Density-matrix bounds for BeCH as the Be–C bond stretches, (7e, 9o)

The model geometry is linear, with these bond lengths in Å: Be–C 1.49; C–H 1.09. From there Be–C is set to r = 1.3, 1.49, 1.8, 2.2, 2.5, 3 and 3.7 Å, the pieces moving rigidly. At each point H is the Coulomb Hamiltonian of 7 electrons in the 9 natural orbitals of a ²A₂ CASSCF/STO-3G solution, with 2 inner orbitals (2 a₁) kept full. The orbitals are instead those of ²B₁ at 1.3, 2.5, 3 and 3.7 Å. This finite model is defined by its integrals in double precision, and its lower bounds say nothing about the continuum.

Orbitals at 1.49 Å (C2v labels; main atomic weights):
1 (a₁): σ(Be–C); C 2p 41%, C 2s 39%
2 (a₁): σ(C–H); H 1s 45%, C 2s 31%
3 (a₁): σ on Be; Be 2s 70%, Be 2p 25%
4 (b₁), 5 (b₂): C 2pπ
6 (a₁): σ*(C–H); H 1s 47%, C 2s 25%
7 (a₁): σ*(Be–C); Be 2p 59%, C 2p 18%
8 (b₁), 9 (b₂): Be 2pπ

E(r) is H's lowest doublet eigenvalue, in millihartree (mEh) from −52.173 hartree. The correlation energy will mean its depth below Φ, the high-spin determinant of these orbitals with most weight in that state (or the lowest, where none has any). How do the lower bounds hold up along this path, and what do they prove about its shape?

Energy bounds are rounded outwards (lower ones down, upper ones up). The gaps and percentages that follow come from the printed numbers.

⟨H⟩ is linear in the one- and two-electron density matrices (the moments), so its minimum under conditions that every state obeys is a lower bound, here certified in interval arithmetic. The minimizing moments are called the optimum. With annihilators a, occupations n = a†a and their total N, ⟨B†B⟩ ≥ 0 for any linear combination B of monomials aa (D), a†a† (Q) or a†a (G). For aaa (T1) or a†aa (T2), the three-electron terms cancel in ⟨B†B + BB†⟩ ≥ 0. With S_z = S = 1/2, the sum rules are ⟨X(N↑ − 4)⟩ = ⟨X(N↓ − 3)⟩ = ⟨XS₊⟩ = 0 for X = 1 or a†a.

Full CI gives the trial state Ψ, which is numerically exact, so the gaps below are the lower bounds' own slack.
r | state | natural occupations | weight of Φ | correlation energy | E ≤
1.3 Å | ²B₁ | 1.98 1.97 1.91 0.98 0.08 0.04 0.03 0.02 0.00 | 0.92 | 95.0 | −83.335
1.49 Å | ²A₂ | 1.98 1.97 1.00 0.99 0.99 0.03 0.01 0.01 0.01 | < 0.01 | 127 | −127.19
1.8 Å | ²A₂ | 1.97 1.96 1.00 0.99 0.99 0.04 0.02 0.02 0.02 | < 0.01 | 144 | −122.27
2.2 Å | ²A₂ | 1.97 1.92 1.00 0.99 0.99 0.08 0.02 0.02 0.02 | < 0.01 | 168 | −58.45
2.5 Å | ²B₁ | 1.98 1.94 1.78 1.00 0.10 0.08 0.06 0.05 0.02 | 0.85 | 94.5 | −37.21
3 Å | ²B₁ | 1.98 1.94 1.79 1.00 0.08 0.07 0.06 0.06 0.02 | 0.86 | 93.5 | −39.598
3.7 Å | ²B₁ | 1.98 1.93 1.79 1.00 0.07 0.07 0.07 0.06 0.02 | 0.86 | 93.2 | −39.361
At 1.49 Å, 1.8 Å and 2.2 Å, Φ is a poor reference. It may lie well above the Hartree–Fock determinant, which would make the relative gaps there look smaller.

Lower bounds, with each gap as a share of the correlation energy:
r | DQ | DQG | DQG+T1 | DQG+T1+T2
1.3 Å | −731 (682%) | −111.2 (29%) | −100.23 (18%) | −85.079 (1.8%)
1.49 Å | −876 (590%) | −159.2 (25%) | −146.98 (16%) | −129.54 (1.9%)
1.8 Å | −1012 (618%) | −154.9 (23%) | −141.78 (14%) | −125.12 (2.0%)
2.2 Å | −1117 (630%) | −101.8 (26%) | −86.2 (17%) | −64.59 (3.7%)
2.5 Å | −1173 (1202%) | −73.6 (39%) | −59.3 (23%) | −40.00 (3.0%)
3 Å | −1263 (1308%) | −56.19 (18%) | −48.47 (9.5%) | −39.991 (0.42%)
3.7 Å | −1374 (1432%) | −49.33 (11%) | −44.37 (5.4%) | −39.430 (0.074%)
mean seconds | 1.4 | 2.3 | 4.0 | 29

Next is the DQG optimum, uncertified. An eigenvalue is the least value of a condition's mean square over B with coefficients of norm 1 (– if above −10⁻⁵). At every point another doublet is so close that the optimum may resemble a mixture of states.
r | DQG gap | largest difference from Ψ's occupations | T1 eigenvalue | T2 eigenvalue | gap closed by T1
1.3 Å | 27.865 | 0.54 | −0.014 | −0.022 | 39%
1.49 Å | 32.01 | 0.13 | −0.013 | −0.022 | 38%
1.8 Å | 32.63 | 0.038 | −0.016 | −0.026 | 40%
2.2 Å | 43.35 | 0.15 | −0.030 | −0.043 | 36%
2.5 Å | 36.39 | 0.45 | −0.033 | −0.041 | 39%
3 Å | 16.592 | 0.47 | −0.025 | −0.035 | 47%
3.7 Å | 9.969 | 0.49 | −0.024 | −0.043 | 50%

At 1.49 Å, Ψ has the leading weights |221110000⟩ 0.955, |211111000⟩ 0.0083, |201112000⟩ 0.0058 (digits are occupations of that point's natural orbitals, in order). The DQG optimum violates T1, for example on orbitals 2 [σ(C–H)], 3 [σ on Be] and 6 [σ*(C–H)]. For B = a₆↑a₃↑a₂↑ (braces are anticommutators), {B†, B} = n₂↑n₃↑n₆↑ + (1−n₂↑)(1−n₃↑)(1−n₆↑) = 1 − n₂↑ − n₃↑ − n₆↑ + n₂↑n₃↑ + n₂↑n₆↑ + n₃↑n₆↑ has the mean 0.004 in Ψ, but −0.003 in that optimum. Alone, this inequality gains next to nothing.

That optimum also violates T2, for example on orbitals 2 [σ(C–H)], 3 [σ on Be] and 6 [σ*(C–H)]. Take B₁ = a†₂↓a₆↑a₃↑ and B₂ = a†₂↓a₃↑a₂↑.
rounded mean of | Ψ | DQG
{B₁†, B₁} = (1−n₂↓)n₃↑n₆↑ + n₂↓(1−n₃↑)(1−n₆↑) = n₂↓ − n₂↓n₃↑ − n₂↓n₆↑ + n₃↑n₆↑ | 0.651 | 0.619
{B₂†, B₂} = n₂↑(1−n₂↓)n₃↑ + (1−n₂↑)n₂↓(1−n₃↑) | 0.005 | −0.001
{B₁†, B₂} = −[(1−n₂↓)n₃↑ − n₂↓(1−n₃↑)]a†₆↑a₂↑ = (n₂↓ − n₃↑)a†₆↑a₂↑ | 0.030 | 0.039
The last column's −0.001 for B₂ is already impossible, and the cross term makes it worse. For B = B₁ − 10B₂, ⟨B†B + BB†⟩ = 0.619 − 100×0.001 − 20×0.039 = −0.261, against 0.551 in Ψ. Alone, this 2×2 block gains next to nothing.

At 2.2 Å, where the DQG gap is largest in mEh, Ψ has the leading weights |221110000⟩ 0.906, |211111000⟩ 0.022, |201112000⟩ 0.015. The DQG optimum violates T2, for example on orbitals 3 [σ on Be] and 4, 5 [C 2pπ]. For B = a†₃↓a₅↑a₄↑, {B†, B} = (1−n₃↓)n₄↑n₅↑ + n₃↓(1−n₄↑)(1−n₅↑) = n₃↓ − n₃↓n₄↑ − n₃↓n₅↑ + n₄↑n₅↑ has the mean 0.009 in Ψ, but −0.016 in that optimum. Alone, this inequality gains next to nothing.

That optimum also violates T1, for example on orbitals 4, 5 [C 2pπ]. For B = a₅↓a₅↑a₄↑, {B†, B} = n₄↑n₅↑n₅↓ + (1−n₄↑)(1−n₅↑)(1−n₅↓) = 1 − n₄↑ − n₅↑ − n₅↓ + n₄↑n₅↑ + n₄↑n₅↓ + n₅↑n₅↓ has the mean 0.007 in Ψ, but −0.017 in that optimum. Alone, this inequality gains next to nothing.

At 3.7 Å, Ψ has the leading weights |222100000⟩ 0.856, |220102000⟩ 0.034, |220120000⟩ 0.033. The DQG optimum violates T1, for example on orbitals 2 [σ on C] and 4, 8 [C 2pπ]. Take B₁ = a₈↓a₈↑a₂↑ and B₂ = a₄↓a₄↑a₂↑.
rounded mean of | Ψ | DQG
{B₁†, B₁} = n₂↑n₈↑n₈↓ + (1−n₂↑)(1−n₈↑)(1−n₈↓) = 1 − n₂↑ − n₈↑ − n₈↓ + n₂↑n₈↑ + n₂↑n₈↓ + n₈↑n₈↓ | 0.003 | −0.001
{B₂†, B₂} = n₂↑n₄↑n₄↓ + (1−n₂↑)(1−n₄↑)(1−n₄↓) | 0.000 | −0.003
{B₁†, B₂} = [n₂↑ + (1−n₂↑)]a†₈↑a†₈↓a₄↓a₄↑ = a†₈↑a†₈↓a₄↓a₄↑ | 0.000 | 0.011
The last column's −0.003 for B₂ is already impossible, and the cross term makes it worse. For B = B₁ − B₂, ⟨B†B + BB†⟩ = −0.001 − 0.003 − 2×0.011 = −0.026, against 0.003 in Ψ. Alone, this 2×2 block, the better of two tried, gives E ≥ −48.95, closing 3.8% of the gap.

One point's lower bound and another's upper bound enclose E(3.7 Å) − E(1.49 Å), which the trial energies put at 87.829.
conditions | at least | at most | width over that
DQG | −49.33 − (−127.19) = 77.86 | −39.361 − (−159.2) = 119.839 | 48%
DQG+T1 | −44.37 − (−127.19) = 82.82 | −39.361 − (−146.98) = 107.619 | 28%
DQG+T1+T2 | −39.430 − (−127.19) = 87.76 | −39.361 − (−129.54) = 90.179 | 2.8%
DQG+T1+T2 proves that 1.49 Å is the lowest of these points in this orbital space, whereas DQG+T1 cannot rule out 1.8 Å.